Levels of a potential that changes its power in two dimensions, bounded by its classical partition function

In the continuum in two dimensions, H = −∇² + V(r) (ħ = 1, mass ½), with V(r) = 30r³/(1 + r). Bound the lowest level E for |m| = 0, 1, 2, 4, 5, 8 and 10, from integrals of the Boltzmann factor e^(−tV). Errors, in brackets, are relative to the kinetic energy.

Bounds are rounded outwards (lower ones down, upper ones up). Errors come from the printed numbers, unless stated otherwise.

Dividing out r^|m| makes each of these levels a ground state in D = 2 + 2|m| dimensions. There the classical partition function is Z = cJ/t^(D/2), with J = ∫r^(D−1) e^(−tV) dr and c = 2^(1−D)/Γ(D/2). Golden–Thompson gives e^(−tE) ≤ Z for every t (Symanzik's bound). One can instead bound the kinetic energy by the density's entropy (log-Sobolev), and then use Gibbs' variational principle. That raises the bound to E ≥ (D ln(e/2) − ln Z)/t, which is exact for an oscillator. For comparison, Hardy's inequality gives E ≥ min[V + 0.25(D − 2)²/r²]. From above, ψ = e^(−tV/2) has the energy ⟨V⟩ + 0.25t²⟨V′²⟩, where V′ = 30r²(3 + 2r)/(1 + r)². Integrals are enclosed in interval arithmetic, and errors are measured from the middle of a validated node count's interval.

For m = 0, D = 2, c = 1/2 and 6.8888 < E < 6.8889, with a kinetic energy near 3.89.
- Symanzik, at t = 0.36: J ≈ 0.1257 and ln Z ≈ −1.745, so E ≥ 4.84 (53%).
- Log-Sobolev, at t = 0.26: J ≈ 0.16119, so tE is at least about 0.6137 + 1.1712, and E ≥ 6.865 (0.61%). Numerically, Gibbs' step causes 75% of the unrounded error.
- The trial state, at t = 0.25: ⟨V⟩ ≈ 3.0811 and ⟨V′²⟩ ≈ 248.877, so E ≤ 6.970 (2.1%).

The log-Sobolev bound in the other sectors:
|m| | c | t | J | ln Z | lower
1 | 1/8 | 0.244 | 0.045899 | −2.3396 | 14.618 (0.33%)
2 | 1/64 | 0.236 | 0.024346 | −3.5425 | 22.811 (0.21%)
4 | 1/12288 | 0.226 | 0.018634 | −5.9630 | 39.962 (0.10%)
5 | 1/245760 | 0.223 | 0.022589 | −7.1989 | 48.794 (0.080%)
8 | 1/5284823040 | 0.217 | 0.098046 | −10.9597 | 75.958 (0.044%)
10 | 1/7610145177600 | 0.214 | 0.46516 | −13.4663 | 94.472 (0.031%)

The other two lower bounds, the trial state's upper bound, and the true level with its uncertified kinetic energy:
|m| | Hardy | Symanzik | trial state | E between | ⟨T⟩
1 | 6.47 (99.7%) | 10.35 (52%) | 14.732 (1.1%) | 14.6448 and 14.6449 | 8.20
2 | 14.2 (68%) | 16.1 (53%) | 22.923 (0.67%) | 22.8373 and 22.8374 | 12.7
4 | 30.9 (41%) | 28.4 (52%) | 40.056 (0.32%) | 39.9851 and 39.9852 | 22.1
5 | 39.5 (35%) | 34.7 (52%) | 48.885 (0.26%) | 48.8154 and 48.8155 | 26.9
8 | 66.4 (23%) | 54.2 (52%) | 76.031 (0.13%) | 75.9764 and 75.9765 | 41.5
10 | 84.8 (19%) | 67.5 (53%) | 94.537 (0.095%) | 94.4881 and 94.4882 | 51.4

Hardy beats Symanzik for |m| = 4, 5, 8 and 10, but never beats log-Sobolev here.